First stop band for sound in a laminate of four layers

Longitudinal waves cross an infinite laminate of period 1, obeying −(p u′)′ = λ w u with λ = (2πν)². Its layers have thicknesses d = 0.7, 0.1, 0.1 and 0.1, moduli p = 20, 5, 2 and 50, and densities w = 1, 1, 2 and 1.5. Bound the frequencies ν₁ and ν₂ at the edges of the first gap.

Bounds are rounded outwards (lower ones down, upper ones up). Percentages come from the printed numbers, and those after “at least” are rounded down.

The edges are the two lowest antiperiodic eigenvalues λⱼ = 1/xⱼ, and by Hadamard's theorem the period's transfer matrix has (2 + tr T)/4 = Π(1 − λxⱼ). A layer with r = d/p, m = wd and φ² = λrm multiplies (u, pu′) by [[cos φ, r sin φ/φ], [−λm sin φ/φ, cos φ]]. The running product T is a power series with exact rational coefficients, shown here cut short and rounded:

through layer | r | m | T₁₁ | T₁₂ | T₂₁ | T₂₂
1 | 0.035 | 0.7 | 1 − 0.01225λ + 2.5010×10⁻⁵λ² | 0.035 − 0.00014292λ | −0.7λ + 0.0028583λ² | 1 − 0.01225λ + 2.5010×10⁻⁵λ²
2 | 0.02 | 0.1 | 1 − 0.02725λ + 9.9260×10⁻⁵λ² | 0.055 − 0.00042958λ | −0.8λ + 0.0048167λ² | 1 − 0.01675λ + 5.2885×10⁻⁵λ²
3 | 0.05 | 0.2 | 1 − 0.07225λ + 0.00054718λ² | 0.105 − 0.0016254λ | −λ + 0.0146λ² | 1 − 0.03275λ + 0.00024505λ²
4 | 0.002 | 0.15 | 1 − 0.0744λ + 0.00058732λ² | 0.107 − 0.0017068λ | −1.15λ + 0.025595λ² | 1 − 0.04865λ + 0.00049457λ²

The full, unrounded product has
(2 + tr T)/4 ≈ 1 − 0.0307625 λ + 0.0002704717 λ² − 9.402654×10⁻⁷ λ³ + 1.740778×10⁻⁹ λ⁴ − 1.996403×10⁻¹² λ⁵ + …

The xⱼ are the Green's operator's eigenvalues, all positive, and Newton's identities give its traces sₙ = Σ xⱼⁿ:
s₁ = Σr Σm/4 = 0.107×1.15/4 = 0.0307625
s₂ ≈ 0.0307625 s₁ − 0.0002704717 × 2 ≈ 0.0004053880
s₃ ≈ 0.0307625 s₂ − 0.0002704717 s₁ + 9.402654×10⁻⁷ × 3 ≈ 6.971159×10⁻⁶
s₄ ≈ 0.0307625 s₃ − 0.0002704717 s₂ + 9.402654×10⁻⁷ s₁ − 1.740778×10⁻⁹ × 4 ≈ 1.267661×10⁻⁷
s₅ ≈ 0.0307625 s₄ − 0.0002704717 s₃ + 9.402654×10⁻⁷ s₂ − 1.740778×10⁻⁹ s₁ + 1.996403×10⁻¹² × 5 ≈ 2.351745×10⁻⁹

Since x₁ ≤ s₁, ν₁ ≥ 0.907 (Lyapunov, Krein). The ratio sₙ/sₙ₋₁ bounds x₁ from below, being a weighted mean of the xⱼ. Likewise the roots of (s₃ − xs₂)(s₅ − xs₄) = (s₄ − xs₃)² are Ritz values, and bound x₁ and x₂ from below. From these s₂ to s₅, x² − 0.0249472x + 0.000116296 ≈ 0, so x₁ ≥ 0.018742 and x₂ ≥ 0.00620. Each leaves less of s₅ for the other: x₁⁵ + x₂⁵ ≤ s₅, with x₂ ≤ x₁, gives x₁ ≤ 0.018791 and x₂ ≤ 0.00830. The exact traces confirm all four. Without rounding, in terms of ν = 1/(2π√x), and ending at other traces, against a true gap of about 0.73802 (uncertified, from the roots of 2 + tr T):

last trace | ν₁ | ν₂ | share of the gap proved
1 | ≥ 0.907 | ≥ 1.28 | none
2 | [1.12, 1.39] | ≥ 1.33 | none
3 | [1.151, 1.214] | ≥ 1.43 | 29.3%
4 | [1.158, 1.174] | [1.55, 2.90] | 50.9%
5 | [1.1610, 1.1626] | [1.74, 2.03] | 78.2%
6 | [1.16141, 1.16152] | [1.860, 1.919] | 94.6%
7 | [1.1614393, 1.1614465] | [1.891, 1.903] | 98.9%
8 | [1.1614412, 1.1614418] | [1.8980, 1.9001] | 99.8%
9 | [1.1614414, 1.1614415] | [1.89919, 1.89959] | 99.96%

Nine traces take 39 ms and forbid 1.1614415 < ν < 1.89919, a band 48% as wide as its central frequency. By their upper bounds, the two edges supply at least 61% and 22% of s₁, and 94% and 4.9% of s₃. The travel time is Σ√(rm) ≈ 0.157 + 0.0447 + 0.100 + 0.0173, so Bragg's condition gives ν ≈ 1.57, inside the gap.